Anticommutation bounds for the Kitaev–Ising model on an 8-site fragment of the face-centred cubic lattice

With Pauli matrices X, Y, Z on 8 sites, H is the sum of
ZᵢZⱼ + 3XᵢXⱼ on i–j = 1–5, 2–6, 3–4
ZᵢZⱼ + 3YᵢYⱼ on i–j = 1–2, 3–5, 4–6
4ZᵢZⱼ on i–j = 1–3, 2–4, 5–7, 6–8
Bound its lowest eigenvalue E₀.

Bounds, including those on the stars' eigenvalues, are rounded outwards (lower ones down, upper ones up). Percentages come from the printed bounds.

The 16 terms alone give E₀ ≥ −6×1 − 6×3 − 4×4 = −40. If strings P anticommute in pairs, (Σ cP)² = Σ c². Split H into such groups, and add up their minima:
  3X₁X₅ + 3Y₁Y₂ + 4Z₁Z₃ ≥ −√34
  3X₂X₆ + 3Y₄Y₆ + 4Z₆Z₈ ≥ −√34
  3X₃X₄ + 4Z₂Z₄ ≥ −5
  3Y₃Y₅ + 4Z₅Z₇ ≥ −5
  the 6 terms left, one by one, ≥ −6
So E₀ ≥ −6×1 − 2×√34 − 2×5 ≥ −27.662.

Halving some terms between two groups does better:
  1.5X₁X₅ + 1.5Y₁Y₂ + 2Z₁Z₃ ≥ −√8.5
  1.5X₁X₅ + 1.5Y₃Y₅ + 4Z₅Z₇ ≥ −√20.5
  1.5X₂X₆ + 1.5Y₁Y₂ + 2Z₂Z₄ ≥ −√8.5
  1.5X₂X₆ + 1.5Y₄Y₆ + 4Z₆Z₈ ≥ −√20.5
  1.5X₃X₄ + 1.5Y₃Y₅ + 2Z₁Z₃ ≥ −√8.5
  1.5X₃X₄ + 1.5Y₄Y₆ + 2Z₂Z₄ ≥ −√8.5
  the 6 terms left, one by one, ≥ −6
So E₀ ≥ −6×1 − 4×√8.5 − 2×√20.5 ≥ −26.718.

Or split H into stars, each with half of each of one site's bonds. Their lowest eigenvalues are at least −3.779 for {1…6} and −2 for {7,8}, so E₀ ≥ −26.674.

From above, take a stabilizer state with Z₃Z₄ = Z₁Z₂ = Z₃Z₅ = Z₄Z₆ = Z₁Z₃ = Z₅Z₇ = Z₆Z₈ = −1. Then Z₂Z₄ = Z₃Z₄·Z₁Z₂·Z₁Z₃ = −1, Z₁Z₅ = Z₃Z₅·Z₁Z₃ = +1 (frustrated) and Z₂Z₆ = Z₃Z₄·Z₁Z₂·Z₄Z₆·Z₁Z₃ = +1 (frustrated). The other 6 terms average 0, as each anticommutes with one of these (X₁X₅ with Z₁Z₂, X₂X₆ with Z₁Z₂, X₃X₄ with Z₃Z₅, Y₁Y₂ with Z₁Z₃, Y₃Y₅ with Z₃Z₄, Y₄Y₆ with Z₃Z₄). So E₀ ≤ −4×4 − 4×1 + 2×1 = −18.

Diagonalization certifies −21.90057 ≤ E₀ ≤ −21.90056. Relative to that upper bound, the groups are 22% off, the stars 22% and the stabilizer state 18%. A moment bound minimizes ⟨H⟩ requiring only ⟨O†O⟩ ≥ 0, for O in the span of 1 and:
  the 24 single Paulis (34 moments after symmetry): E₀ ≥ −36.251, 66% off
  the 16 terms, knowing only which anticommute (Lovász): E₀ ≥ −25.901, 18% off
  the terms, with their true products (56 moments): E₀ ≥ −22.894, 4.5% off
  + all strings on a site or bond (229 moments): E₀ ≥ −22.386, 2.2% off
  + products of touching terms (332 moments, 0.1 s): E₀ ≥ −21.9095, 0.041% off
  + products of any two terms (548 moments, 0.5 s): E₀ ≥ −21.90057, <0.001% off

Uncertified means of each type of term:
term | Lovász | last relaxation | a ground state
ZZ on 1–5, 2–6, 3–4 | −0.911 | −0.350 | −0.350
XX | −0.399 | −0.390 | −0.390
ZZ on 1–2, 3–5, 4–6 | −0.911 | −0.350 | −0.350
YY | −0.399 | −0.390 | −0.390
ZZ on 1–3, 2–4, 5–7, … | −0.828 | −0.799 | −0.799